Contact wells on a line

(a) A particle on the line has H = −d²/dx² − Σgᵢδ(x − xᵢ) (ħ²/2m = 1), with g = (3/2, 1, 1, −1/2, −1/2) at the points 0, 1, 3, 5, 6. Enclose the lowest energy E₀.
(b) As in (a), with g = (3/2, 2, 1, −1/2, −1/2).
(c) As in (a), with g = (3/2, 3, 1, −1/2, −1/2).

Bounds are rounded outwards (lower ones down, upper ones up). Gaps and percentages come from the rounded numbers as printed.

(a) At fixed values v on the wells, the least ∫(ψ′² + κ²ψ²) is κv·Mv. A stretch of length L adds coth κL to M's diagonal at both ends and −1/sinh κL between them, and a half-line adds 1. So E₀ ≥ −κ² exactly when κM − diag g ≥ 0, and as no off-diagonal entry is positive it is enough that κ(Mv)ᵢ ≥ gᵢvᵢ for one positive v. Rational e^κ makes M rational.

κ = ln 3 gives (coth, 1/sinh) = (5/4, 3/4) for L = 1 and (41/40, 9/40) for L = 2. With v = (1, 1, 1, 1, 1),
  (3/2) ln 3 ≥ 3/2, as (Mv)₁ = 9/4 − 3/4 = 3/2
  (13/10) ln 3 ≥ 1, as (Mv)₂ = −3/4 + 91/40 − 9/40 = 13/10
  (8/5) ln 3 ≥ 1, as (Mv)₃ = −9/40 + 41/20 − 9/40 = 8/5
  (13/10) ln 3 ≥ −1/2, as (Mv)₄ = −9/40 + 91/40 − 3/4 = 13/10
  (3/2) ln 3 ≥ −1/2, as (Mv)₅ = −3/4 + 9/4 = 3/2
so E₀ ≥ −ln²3 > −1.207.

κ = ln(5/2) gives (coth, 1/sinh) = (29/21, 20/21) for L = 1 and (641/609, 200/609) for L = 2. With v = (18, 14, 5, 1, 1),
  (620/21) ln(5/2) ≥ 27, as (Mv)₁ = 300/7 − 40/3 = 620/21
  (9308/609) ln(5/2) ≥ 14, as (Mv)₂ = −120/7 + 988/29 − 1000/609 = 9308/609
  (3410/609) ln(5/2) ≥ 5, as (Mv)₃ = −400/87 + 6410/609 − 200/609 = 3410/609
  −(14/87) ln(5/2) ≥ −1/2, as (Mv)₄ = −1000/609 + 494/203 − 20/21 = −14/87
  (10/7) ln(5/2) ≥ −1/2, as (Mv)₅ = −20/21 + 50/21 = 10/7
so E₀ ≥ −ln²(5/2) > −0.840.

κ = ln(7/3) gives (coth, 1/sinh) = (29/20, 21/20) for L = 1 and (1241/1160, 441/1160) for L = 2. Then v = (1, 1, 0, 0, 0) has Mv = (7/5, 341/232, −441/1160, 0, 0), and κv·Mv = (7/5 + 341/232) ln(7/3) < 3/2 + 1 = Σgv². So E₀ ≤ −ln²(7/3) < −0.717.

So −0.840 ≤ E₀ ≤ −0.717, a gap of 15% of |E₀|. Numerically (uncertified) E₀ ≈ −0.8356. On the same scale the lower bounds −1.207 and −0.840 miss it by 44% and 0.53%, and the upper by 14%.

(b) κ = ln 4 gives (coth, 1/sinh) = (17/15, 8/15) for L = 1 and (257/255, 32/255) for L = 2. With v = (1, 1, 1, 1, 1),
  (8/5) ln 4 ≥ 3/2, as (Mv)₁ = 32/15 − 8/15 = 8/5
  (126/85) ln 4 ≥ 2, as (Mv)₂ = −8/15 + 182/85 − 32/255 = 126/85
  (30/17) ln 4 ≥ 1, as (Mv)₃ = −32/255 + 514/255 − 32/255 = 30/17
  (126/85) ln 4 ≥ −1/2, as (Mv)₄ = −32/255 + 182/85 − 8/15 = 126/85
  (8/5) ln 4 ≥ −1/2, as (Mv)₅ = −8/15 + 32/15 = 8/5
so E₀ ≥ −ln²4 > −1.922.

κ = ln(10/3) gives (coth, 1/sinh) = (109/91, 60/91) for L = 1 and (10081/9919, 1800/9919) for L = 2. With v = (3, 4, 1, 1, 1),
  (360/91) ln(10/3) ≥ 9/2, as (Mv)₁ = 600/91 − 240/91 = 360/91
  (66428/9919) ln(10/3) ≥ 8, as (Mv)₂ = −180/91 + 87848/9919 − 1800/9919 = 66428/9919
  (11162/9919) ln(10/3) ≥ 1, as (Mv)₃ = −7200/9919 + 20162/9919 − 1800/9919 = 11162/9919
  (1946/1417) ln(10/3) ≥ −1/2, as (Mv)₄ = −1800/9919 + 21962/9919 − 60/91 = 1946/1417
  (20/13) ln(10/3) ≥ −1/2, as (Mv)₅ = −60/91 + 200/91 = 20/13
so E₀ ≥ −ln²(10/3) > −1.450.

κ = ln 3 gives (coth, 1/sinh) = (5/4, 3/4) for L = 1 and (41/40, 9/40) for L = 2. Then v = (1, 1, 0, 0, 0) has Mv = (3/2, 61/40, −9/40, 0, 0), and κv·Mv = (3/2 + 61/40) ln 3 < 3/2 + 2 = Σgv². So E₀ ≤ −ln²3 < −1.206.

So −1.450 ≤ E₀ ≤ −1.206, a gap of 18% of |E₀|. Numerically (uncertified) E₀ ≈ −1.3838. On the same scale the lower bounds −1.922 and −1.450 miss it by 39% and 4.8%, and the upper by 13%.

(c) κ = ln 7 gives (coth, 1/sinh) = (25/24, 7/24) for L = 1 and (1201/1200, 49/1200) for L = 2. With v = (1, 1, 1, 1, 1),
  (7/4) ln 7 ≥ 3/2, as (Mv)₁ = 49/24 − 7/24 = 7/4
  (171/100) ln 7 ≥ 3, as (Mv)₂ = −7/24 + 817/400 − 49/1200 = 171/100
  (48/25) ln 7 ≥ 1, as (Mv)₃ = −49/1200 + 1201/600 − 49/1200 = 48/25
  (171/100) ln 7 ≥ −1/2, as (Mv)₄ = −49/1200 + 817/400 − 7/24 = 171/100
  (7/4) ln 7 ≥ −1/2, as (Mv)₅ = −7/24 + 49/24 = 7/4
so E₀ ≥ −ln²7 > −3.79.

κ = ln 5 gives (coth, 1/sinh) = (13/12, 5/12) for L = 1 and (313/312, 25/312) for L = 2. With v = (2, 5, 1, 1, 1),
  (25/12) ln 5 ≥ 3, as (Mv)₁ = 25/6 − 25/12 = 25/12
  (495/52) ln 5 ≥ 15, as (Mv)₂ = −5/6 + 1085/104 − 25/312 = 495/52
  (119/78) ln 5 ≥ 1, as (Mv)₃ = −125/312 + 313/156 − 25/312 = 119/78
  (62/39) ln 5 ≥ −1/2, as (Mv)₄ = −25/312 + 217/104 − 5/12 = 62/39
  (5/3) ln 5 ≥ −1/2, as (Mv)₅ = −5/12 + 25/12 = 5/3
so E₀ ≥ −ln²5 > −2.60.

κ = ln(9/2) gives (coth, 1/sinh) = (85/77, 36/77) for L = 1 and (6577/6545, 648/6545) for L = 2. Then v = (1, 2, 0, 0, 0) has Mv = (90/77, 24544/6545, −1296/6545, 0, 0), and κv·Mv = (90/77 + 49088/6545) ln(9/2) < 3/2 + 12 = Σgv². So E₀ ≤ −ln²(9/2) < −2.26.

So −2.60 ≤ E₀ ≤ −2.26, a gap of 14% of |E₀|. Numerically (uncertified) E₀ ≈ −2.441. On the same scale the lower bounds −3.79 and −2.60 miss it by 55% and 6.5%, and the upper by 7.4%.